Ground-state bootstrap of two coupled Kerr oscillators

Bosonic modes a and b have, with no cut-off on the number of quanta,
  H = a†²a² + b†²b² − (a†b + b†a).
Bound its lowest eigenvalue E₀ on both sides.

Bounds, including derived ones, are rounded outwards (lower ones down, upper ones up). Widths, growth factors and percentages come from the printed numbers.

H conserves a†a + b†b. Means are taken in a ground state, averaged over all phase rotations that fix H, (a, b) → (b, a) and complex conjugation, so they are real. The equations of motion are
  [a, H] = 2a†a² − b
  [b, H] = 2b†b² − a
No operator lowers the ground energy, so ⟨O†[H, O]⟩ ≥ 0:
  O = a: −2⟨a†²a²⟩ + ⟨b†a⟩ ≥ 0
  O = a†: 2⟨a†²a²⟩ + 4⟨a†a⟩ − ⟨b†a⟩ ≥ 0
  O = a†a: ⟨b†a⟩ ≥ 0
  O = a†b: 2⟨a†²b†a²b⟩ − 2⟨a†b†²ab²⟩ + ⟨a†b†a²⟩ + 4⟨a†b†ab⟩ − ⟨b†²ab⟩ − 2⟨b†²b²⟩ + ⟨b†a⟩ ≥ 0

For a short certificate, H equals −1.32 + Σ v†Gv, where the positive pivots of G's Gaussian elimination show that it is a sum of squares:
  v = (b†b, b†a, a†b, a†a, 1), G = [0.797, −0.265, 0.452, −0.36, −0.532; −0.265, 0.267, −0.179, 0.452, −0.235; 0.452, −0.179, 0.267, −0.265, −0.235; −0.36, 0.452, −0.265, 0.797, −0.532; −0.532, −0.235, −0.235, −0.532, 1.32], pivots ≈ 0.80, 0.18, 0.0061, 0.0078, 0.011
    v†Gv = 0.797a†²a² + 0.187(a†²ab + a†b†a²) − 0.179(a†²b² + b†²a²) − 0.186a†b†ab + 0.187(a†b†b² + b†²ab) + 0.797b†²b² − (a†b + b†a) + 1.32
  v = (b², ab, a²), G = [0.203, −0.187, 0.179; −0.187, 0.186, −0.187; 0.179, −0.187, 0.203], pivots ≈ 0.20, 0.014, 0.0096
    v†Gv = 0.203a†²a² − 0.187(a†²ab + a†b†a²) + 0.179(a†²b² + b†²a²) + 0.186a†b†ab − 0.187(a†b†b² + b†²ab) + 0.203b†²b²
So E₀ ≥ −1.32. With squares only, the optimum has ⟨(a†a + b†b − 1)(a†a + b†b − 2)⟩ = −0.13, which no whole number of quanta allows. Imposing the sign of such products, near the mean numbers that diagonalization gives for the Kerr modes and their total, closes 16% of its distance from the best upper bound found below.

By themselves, squares O†O with O above degree 2 add nothing, since their leading terms can't cancel. They count in the rows that impose both ⟨O†O⟩ ≥ 0 and ⟨O†[H, O]⟩ ≥ 0, which do not use the products. The table has the least and greatest ⟨H⟩ that the constraints allow, for all O up to a degree, from exactly checked semidefinite duals. The width between them is relative to 0.736, the best upper bound's gain over the best coherent state, whose energy is about −0.5.

constraints | free moments | lower | upper | width | seconds
squares only | 6 | −1.3021 | none | — | 0.08
squares and such products | 6 | −1.2913 | none | — | 0.1
both, degree 2 | 10 | −1.295 | −0.192 | 1.5 | 0.2
both, degree 3 | 17 | −1.236067978 | −1.100 | 0.18 | 0.3
both, degree 4 | 25 | −1.236067978 | −1.236067977 | 1.4×10⁻⁹ | 0.6

A trial state with 30 oscillator states a mode gives E₀ ≤ −1.236067977. With constraints left out at degree 3, each bound's distance from the opposite end of the best interval, [−1.236067978, −1.236067977], grows by the factor in brackets:

restriction | lower | upper
O above degree 2 only annihilates | −1.283 (×4.7×10⁷) | −0.219 (×7.5)
O above degree 2 has at most one creation operator | −1.250 (×1.4×10⁷) | −0.228 (×7.4)
no O above degree 2 mixes modes | −1.293 (×5.7×10⁷) | −0.370 (×6.4)
⟨O†[H, O]⟩ ≥ 0 only to degree 2, stationarity kept | −1.236067978 (×1.0) | −0.228 (×7.4)
⟨O†O⟩ only to degree 2 | −1.289 (×5.3×10⁷) | −1.083 (×1.1)

With ⟨H⟩ at most the trial state's energy, the constraints bound other means, beside uncertified values.

mean of | certified at degree 3 | an optimum with squares only
a†a | [0.99999, 1.00001] | 0.87
a†²a² | [0.27639, 0.27640] | 0.15
a†b + b†a | [1.78885, 1.78886] | 1.61
a†b†ab | [0.72360, 0.72361] | 0.52

The best coherent state, rounded to a = 0.7 and b = 0.7, gives E₀ ≤ −0.499. On the Fock states |0, 2⟩, |1, 1⟩, |2, 0⟩,
  H = [2, −√2, 0; −√2, 0, −√2; 0, −√2, 2],
and the vector (0.44, 1, 0.44) gives E₀ ≤ −1.23602. The ratio ⟨a†²a²⟩/⟨a†a⟩² is in [0.2763, 0.2765], so the number distribution is narrower than Poisson's. The covariance of a†a and b†b is negative, in [−0.27643, −0.27637].